Delsarte–Yudin bounds for 36 particles on a circle with the soft-core repulsion 1/(1 + (r/1.5)³)

N = 36 classical particles lie on the unit circle in ℝ², and r is the chord between two. The energy E sums 1/(1 + (r/1.5)³) over all 630 pairs, and E₀ is its minimum. Particles may coincide.

Bounds are rounded outwards (lower ones down, upper ones up). Gaps and the slack on the trial come from the printed bounds.

Write 1/(1 + (r/1.5)³) as f(t), with t = x·y = 1 − r²/2. For a pair at the angle θ put P_k(t) = cos kθ. By the addition theorem, each structure factor S_k = 1 + (1/18) Σ_pairs P_k(t) is a sum of squares. For h = Σ c_k P_k,
E = 648 c₀ − 18 h(1) + Σ_pairs (f − h) + 18 Σ_(k≥1) c_k S_k,
so E₀ ≥ 648 c₀ − 18 h(1) if h ≤ f and c₁, c₂, … ≥ 0. Numerically f = 0.606 + 0.366 P₁ + 0.0539 P₂ − 0.00847 P₃ − 0.00965 P₄ − 0.00444 P₅ − 0.00164 P₆ + … The negative P₃ term rules out h = f.

Linear programs find h, and interval arithmetic proves h ≤ f. The dual optimum (uncertified) gives a particle w partners at each contact point t, and its first negative S_k shows the least degree worth trying next.
degree | t (w) with w ≥ 0.01 | f(t) | lower bound | next S_k ≤ −0.002 (k ≤ 36) | seconds
1 | −0.029 (35) | 0.533 | 336.1 | S₂ = −34 | 0.03
2 | −1 (6.1), −0.245 (19.2), 1 (9.8) | 0.297, 0.462, 1 | 367.617 | S₅ = −13 | 0.02
5 | −0.907 (7.8), −0.212 (17.4), 1 (9.8) | 0.312, 0.472, 1 | 367.811 | S₆ = −0.95 | 0.04
6 | −0.901 (7.7), −0.223 (17.4), 1 (9.9) | 0.313, 0.469, 1 | 367.812 | – | 0.05

The best of 300 descents puts the particles on 3 sites, to within r = 0.02: 3 sites holding 12. Pairs of sites lie at t = −1/2 (×3). Its S_k start 0, 0, 36, 0, 0, 36. Its verified energy gives 367.812 ≤ E₀ ≤ 368.106. Random positions average 381.92, so the correlation energy (the amount that the upper bound saves) is 13.81. Relative to the correlation energy, the gap is 232% at degree 1, 3.5% at 2, 2.1% at 5 and 2.1% at 6.

A short certificate is exactly
h = 0.59535 + 0.3508 P₁ + 0.0528 P₂ + 0.001 P₅,
with h ≤ f proved on 19 subintervals. It has h(1) = 0.99995 against f(1) = 1, so E₀ ≥ 367.787. Its slack on the trial is 0.319. From unrounded values, the S_k supply under 0.1% of that. The table shares out the rest, assigning the trial's pairs to the nearest local minimum of f − h.
t | P₁, P₂, P₅ | f | h | pairs | share of slack
−0.903 | −0.903, 0.631, 0.605 | 0.31250 | 0.31249 | 0 | 0%
−0.211 | −0.211, −0.911, −0.874 | 0.47240 | 0.47236 | 432 | 96.9%
1 | 1, 1, 1 | 1.00000 | 0.99995 | 198 | 3.1%

The same h gives E₀ ≥ 0.297675N² − 0.499975N for every N.
N | lower | trial's sites × occupancy | upper
34 | 327.113 | 2×9 + 2×8 | 327.668
35 | 347.152 | 3×9 + 1×8 | 347.727
36 | 367.787 | 3×12 | 368.106
37 | 389.018 | 1×13 + 2×12 | 389.506
38 | 410.843 | 2×13 + 1×12 | 411.347

Must particles come close? If all pairs have r ≥ r₀, h ≤ f is only needed there, and degree 36 gives E ≥ 367.835 for r₀ = 0.02, E ≥ 367.976 for r₀ = 0.05 and E ≥ 371.38 for r₀ = 0.1. The last exceeds the upper bound, so every ground state has a pair with r < 0.1.